Onsager's lower bound for Gd¹⁸⁺

Gd¹⁸⁺ (palladium-like gadolinium) has 46 electrons and a fixed nucleus, with H = Σᵢ(−½∇ᵢ² − 64/rᵢ) + W (continuum, nonrelativistic, atomic units), where W sums 1/rᵢⱼ over 1035 pairs. Bound its lowest energy E by replacing W with a one-electron potential.

Bounds are rounded outwards (lower ones down, upper ones up). Gaps and percentages come from the printed numbers.

The Hartree–Fock determinant [Kr] 4d¹⁰ ¹S gives E ≤ −10712. Its repulsion, 3234, is a spherical Hartree energy of 3455 less X = 221 for exchange and self-interaction. Dropping W leaves hydrogenic shells with 2, 8, 18 and 18 electrons, so E ≥ −64²(2/2 + 8/8 + 18/18 + 18/32) = −14592.

Smear each electron into a unit cloud ∝ exp(−|x − xᵢ|²/s²). By Newton's theorem two clouds repel by at most 1/rᵢⱼ, and the 46 clouds minus any screening charge σ have positive Coulomb energy, a square that we drop. If σ is a sum of Gaussians with charges q and radii a,

W ≥ Σᵢu(rᵢ) − D,  u(r) = Σq erf(r/√(a² + s²))/r − 1/(√(2π)s),  D = ΣΣqq′/√(π(a² + a′²)).

The electrons are now independent, so E is at least the sum of the 46 lowest levels of −½∇² − 64/r + u, less D. One Gaussian, with q = 38, a = 0.19 and s = 0.061, makes u = 38 erf(r/√0.039821)/r − 1/(0.061√(2π)) and D = 38²/(0.19√(2π)) ≤ 3031.97. Sturm counts bound the levels from below, per electron: 1s² −1840.98, 2s² −320.53, 2p⁶ −315.99, 3s² −85.32, 3p⁶ −79.88, 3d¹⁰ −67.27, 4s² −40.99, 4p⁶ −38.77, 4d¹⁰ −34.25, so E ≥ −8198.68 − 3031.97 ≥ −11231.

Mean radii run from 0.024 to 0.58, so let each electron take, at each r, the allowed s that makes u largest. Each row refits the parameters (the first four rows start from the later ones), and its gap is measured from −10712.

Gaussians in σ | total charge | allowed widths | E ≥ | gap | gap/X | seconds
1 | 38 | 0.061 | −11231 | 519 | 2.35 | 0.6
3 | 46.1 | 0.052 | −11099 | 387 | 1.75 | 0.6
4 | 46.1 | 0.032, 0.098 | −10983 | 271 | 1.23 | 0.9
4 | 46.22 | 0.027, 0.062, 0.15 | −10951 | 239 | 1.08 | 0.8
1 | 37.4 | all | −11122 | 410 | 1.86 | 0.4
2 | 44.1 | all | −10944 | 232 | 1.05 | 0.5
3 | 45.6 | all | −10923 | 211 | 0.955 | 1
4 | 45.8 | all | −10921 | 209 | 0.946 | 2

Of the first row's gap, more Gaussians alone remove 25%, free widths alone 21%, and both 60%.

With the single width 0.052, (q, a) = (5.9, 0.067), (16.9, 0.16), (23.3, 0.47) gives D ≤ 3250.51 and, per electron, the lower bounds 1s² −1811.74, 2s² −308.49, 2p⁶ −300.04, 3s² −83.55, 3p⁶ −78.08, 3d¹⁰ −65.76, 4s² −33.07, 4p⁶ −30.80, 4d¹⁰ −26.29, so E ≥ −7847.72 − 3250.51 ≥ −11099.

The last row's (q, a) = (1.7, 0.023), (5.7, 0.066), (16.2, 0.17), (22.2, 0.48) gives D ≤ 3361.20 (the unrounded sum of self-energies near 50.1, 196, 616, 410 and cross terms near 156, 181, 88.6, 571, 295, 797). At a few radii, with one term for each Gaussian and the smeared electron's self-energy last, adding the terms as rounded:

r | best s | u(r) | screened charge 64 − ru
0.01 | 0.016 | 66 + 94 + 107 + 52 − 25 = 294 | 61.1
0.02 | 0.018 | 57 + 91 + 106 + 52 − 22 = 284 | 58.3
0.05 | 0.027 | 32.4 + 77.4 + 103.3 + 51.9 − 14.8 = 250.2 | 51.5
0.1 | 0.042 | 16.9 + 53.0 + 94.1 + 51.3 − 9.5 = 205.8 | 43.4
0.2 | 0.070 | 8.5 + 28.4 + 71.0 + 48.9 − 5.7 = 151.1 | 33.8
0.5 | 0.16 | 3.40 + 11.40 + 32.32 + 37.20 − 2.49 = 81.83 | 23.1
1 | 0.37 | 1.70 + 5.70 + 16.19 + 21.76 − 1.08 = 44.27 | 19.7

Its lowest levels, beside those of the bare nucleus:

subshell | electrons | −64²/2n² | level ≥ | running sum
1s | 2 | −2048 | −1768.28 | −3536.56
2s | 2 | −512 | −299.99 | −4136.54
2p | 6 | −512 | −287.63 | −5862.32
3s | 2 | −228 | −80.98 | −6024.28
3p | 6 | −228 | −75.26 | −6475.84
3d | 10 | −228 | −64.29 | −7118.74
4s | 2 | −128 | −29.00 | −7176.74
4p | 6 | −128 | −26.64 | −7336.58
4d | 10 | −128 | −22.30 | −7559.58

So E ≥ −7559.58 − 3361.20 ≥ −10921, and the gap of 209 is 2.0% of the upper bound's size and 6.5% of the repulsion. Deleting each Gaussian in turn, without refitting, costs 52, 249, 770 and 448.

Evaluating each step in the determinant splits the gap (uncertified):

source | first row | last row
smearing | 226.2 | 91.7
square: clouds about their mean | 159.8 | 114.6
square: that mean minus σ | 118.0 | 0.4
the rest: orbital relaxation, mesh and rounding | 15.0 | 2.3

The hole energy, u minus the potential of σ, stands in for exchange. Per electron:

orbital | ⟨r⟩ | s there | exchange | hole energy | ratio
1s | 0.024 | 0.019 | −22.3 | −33.8 | 1.5
2s | 0.10 | 0.042 | −9.01 | −15.7 | 1.7
2p | 0.086 | 0.038 | −8.93 | −17.4 | 1.9
3s | 0.26 | 0.088 | −4.31 | −7.82 | 1.8
3p | 0.25 | 0.084 | −4.17 | −8.20 | 2.0
3d | 0.22 | 0.075 | −3.97 | −8.63 | 2.2
4s | 0.56 | 0.18 | −2.09 | −3.84 | 1.8
4p | 0.57 | 0.19 | −1.93 | −3.84 | 2.0
4d | 0.58 | 0.19 | −1.61 | −3.72 | 2.3

Summed over the determinant's electrons, hole energies overshoot exchange by 23, 64, 78 and 36 in shells n = 1, 2, 3 and 4. The gap is 10 times the 4d orbital's binding energy, 21.0, far too coarse for ionization energies.